Two-sided bounds on the three lowest singlet M = 0⁺ levels of charges −1, −1, +4 with masses 1, 1, ∞ in a plane

Particles 1, 2 and 3 have charges −1, −1, +4 and masses 1, 1, ∞, and move in a continuous plane, with 1/r potentials. The first two are identical, with spin ½. With ħ = 1,
H = p₁²/2 + p₂²/2 − 4/r₁ − 4/r₂ + 1/r₁₂,
where r₁ and r₂ are measured from particle 3.
The singlet M = 0⁺ sector has angular momentum 0, even parity under reflection and symmetry in the positions of 1 and 2. Its continuum starts at E∞ = −32, the 1s energy of the pair (1, 3). Enclose its lowest levels E₁ ≤ E₂ ≤ E₃, relative to the binding energies Bₖ = E∞ − Eₖ.

Bounds and the final ranges are rounded outwards (lower ends down, upper ends up). Gaps, shortfalls and percentages come from the printed numbers, unless stated otherwise.

Dropping the repulsion. Removing the positive term 1/r₁₂ lowers every level and leaves the hydrogenic energies −8/(n₁ − ½)² − 8/(n₂ − ½)², of which those with both particles above 1s lie in the continuum. So E₁ ≥ −64.000 (1s²), E₂ ≥ −35.556 (1s2s), E₃ ≥ −33.280 (1s3s) and E₄ ≥ −32.654 (1s4s). These products are symmetrized. The radial functions begin 1s ∝ exp(−8r), 2s ∝ (1 − (16/3)r) exp(−(8/3)r), 3s ∝ (1 − 6.4r + 5.12r²) exp(−1.6r) and 4s ∝ (1 − (48/7)r + 7.84r² − 1.99r³) exp(−(8/7)r).

Bazley's projection. Part of the repulsion can be put back: summed over the lowest j of these states, Cauchy–Schwarz gives 1/r₁₂ ≥ Σ |m⟩(D⁻¹)ₘₙ⟨n| with Dₘₙ = ⟨m|r₁₂|n⟩. For 1s², 1s2s, 1s3s and 1s4s,
D ≈ [0.184, −0.0480, −0.0201, −0.0118; −0.0480, 0.882, −0.279, −0.120; −0.0201, −0.279, 2.38, −0.685; −0.0118, −0.120, −0.685, 4.63],
D⁻¹ ≈ [5.54, 0.337, 0.0970, 0.0372; 0.337, 1.21, 0.161, 0.0560; 0.0970, 0.161, 0.461, 0.0726; 0.0372, 0.0560, 0.0726, 0.228],
whose diagonal keeps 59%, 70%, 73% and 71% of their mean repulsions 9.42, 1.73, 0.628 and 0.322. Adding such a matrix, unrounded, to the j energies and diagonalizing gives the bounds below, for some of the j tried. States left out keep their energies, and are named in brackets where they set a bound.
j | up to | E₁ ≥ | E₂ ≥ | E₃ ≥ | E₄ ≥
1 | 1s² | −58.568 | −35.556 (1s2s) | −33.280 (1s3s) | −32.654 (1s4s)
2 | 1s2s | −58.494 | −34.402 | −33.280 (1s3s) | −32.654 (1s4s)
3 | 1s3s | −58.478 | −34.368 | −32.829 | −32.654 (1s4s)
4 | 1s4s | −58.472 | −34.359 | −32.817 | −32.408
5 | 1s5s | −58.470 | −34.355 | −32.814 | −32.407
9 | 1s9s | −58.466 | −34.350 | −32.810 | −32.404

Temple and Lehmann. Take the bound on E₄ as ρ = −32.404. No level lies between E₃ and ρ, so (H − E₃)(H + 32.404) ≥ 0. Any ψ with ⟨H⟩ < −32.404 and variance σ² then gives E₃ ≥ ⟨H⟩ − σ²/(−32.404 − ⟨H⟩). Temple's bound uses the third Rayleigh–Ritz function, and Lehmann's the function that maximizes the right-hand side, among
ψ = P(Ω) exp(−8r₁ − 2r₂) + P(Ω − 2) exp(−12r₁ − 12r₂) + (1 ↔ 2),
where each P(n) is a polynomial of degree n in r₁, r₂, r₁₂ (absent for n < 0). In a plane 1/r isn't square-integrable, so ‖Hψ‖ is finite only if the poles cancel. P is therefore restricted so that each term has the logarithmic slopes −8 in r₁, −8 in r₂ and 1 in r₁₂ at every contact where it doesn't vanish. The first that qualifies is, to three digits,
(1 − 6r₂ + r₁₂ − 6r₂r₁₂) exp(−8r₁ − 2r₂) + (1 ↔ 2).
For φ = exp(−8r₁ − 2r₂), with θᵢ the angle at particle i,
Hφ/φ ≈ −34 − 3/r₂ + 1/r₁₂,
[H, r₁₂]φ/φ ≈ −1/r₁₂ + 8 cos θ₁ + 2 cos θ₂,
so a factor 1 + r₁₂ cancels φ's pole at r₁₂ = 0. The table gives the Ritz upper bound, that function's variance, the two lower bounds, and the gap from Lehmann to Ritz.
Ω | terms | Ritz | σ² | Temple | Lehmann | gap/B₃ | seconds
3 | 9 | −32.499 | 6.81 | −105 | −34.2 | 2.3 | 0.08
4 | 22 | −32.7114 | 0.611 | −34.7 | −33.28 | 0.77 | 0.2
5 | 44 | −32.7322 | 0.0719 | −32.96 | −32.770 | 0.051 | 0.3
6 | 76 | −32.7340 | 0.0115 | −32.769 | −32.7409 | 0.0094 | 0.7
7 | 119 | −32.7343 | 0.00126 | −32.7382 | −32.7359 | 0.0022 | 2
8 | 175 | −32.73432 | 4.99e-4 | −32.7359 | −32.73511 | 0.0011 | 3
9 | 245 | −32.73432 | 2.45e-4 | −32.73507 | −32.73478 | 6.3e-4 | 6
Interval arithmetic certifies −32.73478 ≤ E₃ ≤ −32.73432, and the upper bound gives the scale B₃ ≈ 0.7343.

What mattered for E₃. With the space at Ω = 7 restricted in one way at a time, the unrounded bounds lie this far from the unrounded Ritz value at Ω = 9, in units of B₃:
restriction | terms | Ritz above | Lehmann below
full space | 119 | 3.1e-5 | 0.0021
without exp(−12r₁ − 12r₂) | 97 | 1.6e-4 | 0.074
Lifting the cusp conditions, at the price of an infinite variance, takes the Ritz excess from 0.0028 to 0.0021 at Ω = 5 (69 terms), from 3.5e-4 to 2.2e-4 at Ω = 6 (106 terms) and from 3.1e-5 to 2.0e-5 at Ω = 7 (154 terms).

Level 2. The lower bound on E₃, rounded down, now serves as ρ = −32.74, with
ψ = P(Ω) exp(−8r₁ − 3.4r₂) + P(Ω − 2) exp(−16r₁ − 16r₂) + (1 ↔ 2). Its first term has Hφ/φ ≈ −37.78 − 2.3/r₂ + 1/r₁₂.
Ω | terms | Ritz | σ² | Temple | Lehmann | gap/B₂ | seconds
2 | 2 | −33.489 | 24.9 | −67 | −49 | 7.5 | 0.04
3 | 9 | −34.036 | 1.31 | −35.1 | −34.84 | 0.39 | 0.09
4 | 22 | −34.063 | 0.214 | −34.23 | −34.17 | 0.052 | 0.2
5 | 44 | −34.0663 | 0.0304 | −34.090 | −34.0734 | 0.0034 | 0.3
6 | 76 | −34.0665 | 0.00470 | −34.0701 | −34.0685 | 9.7e-4 | 0.7
7 | 119 | −34.066551 | 0.00126 | −34.06751 | −34.06708 | 2.6e-4 | 1
8 | 175 | −34.066552 | 6.06e-4 | −34.06701 | −34.06683 | 1.3e-4 | 2
9 | 245 | −34.066552 | 3.25e-4 | −34.06680 | −34.06671 | 7.6e-5 | 5
So −34.06671 ≤ E₂ ≤ −34.066552, and the upper bound gives the scale B₂ ≈ 2.067.

Uncertified moments of three trial functions for E₂:
function | Ritz, Ω = 3 | Lehmann, Ω = 3 | Ritz, Ω = 9
⟨r₁⟩ = ⟨r₂⟩ | 0.5904 | 0.5827 | 0.6275
⟨r₁₂⟩ | 1.064 | 1.049 | 1.137
⟨1/r₁₂⟩ | 1.311 | 1.315 | 1.264

Level 1. The lower bound on E₂, rounded down, now serves as ρ = −34.1, with
ψ = P(Ω) exp(−8r₁ − 8r₂) + P(Ω − 2) exp(−30r₁ − 30r₂) + (1 ↔ 2). Its first term has Hφ/φ ≈ −64 + 1/r₁₂.
Ω | terms | Ritz | σ² | Temple | Lehmann | gap/B₁ | seconds
1 | 1 | −55.089 | 17.9 | −55.95 | −55.95 | 0.037 | 0.01
2 | 2 | −55.099 | 14.0 | −55.77 | −55.57 | 0.020 | 0.01
3 | 6 | −55.1888 | 3.41 | −55.36 | −55.30 | 0.0048 | 0.02
4 | 14 | −55.1959 | 0.936 | −55.241 | −55.224 | 0.0012 | 0.05
5 | 28 | −55.1973 | 0.133 | −55.2037 | −55.1997 | 1.0e-4 | 0.1
7 | 77 | −55.197506 | 0.00343 | −55.19767 | −55.197595 | 3.8e-6 | 0.5
9 | 160 | −55.197507 | 6.47e-4 | −55.197538 | −55.197527 | 8.6e-7 | 2
11 | 285 | −55.1975072 | 2.46e-4 | −55.197519 | −55.1975144 | 3.1e-7 | 5
So −55.1975144 ≤ E₁ ≤ −55.1975072, and the upper bound gives the scale B₁ ≈ 23.20.

Lehmann's bound on E₁ at Ω = 7, with other proved values of ρ, each rounded down, and its shortfall from the upper bound −55.1975072:
level that ρ bounds, and how | ρ | E₁ ≥ | shortfall/B₁
E₂, no repulsion | −35.6 | −55.197602 | 4.1e-6
E₂, Bazley, j = 9 | −34.4 | −55.197597 | 3.9e-6
E₂, as above | −34.1 | −55.197595 | 3.8e-6
Taking E∞ for ρ, as if no level lay between, would return −35, which exceeds the upper bound and is false.

Bazley's slack. At j = 9, with an eigenvector of about 1.00 1s² − 0.014 1s2s − 0.0041 1s3s − 0.0018 1s4s + …, the bound E₁ ≥ −58.466 falls short of the best upper bound by 0.14 B₁. By the unrounded bounds, adding the single state 2s² recovers 0.0080% of the shortfall, 2p² 0.050% and 2s3s 0.0014%. These gains needn't add, and these states together recover 0.085%.

What follows. Far out, the outer particle feels −3/r, so B = 4.5/ν² defines an effective quantum number ν. The last 3 columns show how far each lower bound falls short of the best upper one, divided by that level's scale.
k | Bₖ | ν | no repulsion | Bazley | Lehmann
1 | 23.1975072 to 23.1975144 | 0.440 to 0.441 | 0.38 | 0.14 | 3.1e-7
2 | 2.066552 to 2.066710 | 1.475 to 1.476 | 0.72 | 0.14 | 7.6e-5
3 | 0.73432 to 0.73478 | 2.474 to 2.476 | 0.74 | 0.10 | 6.3e-4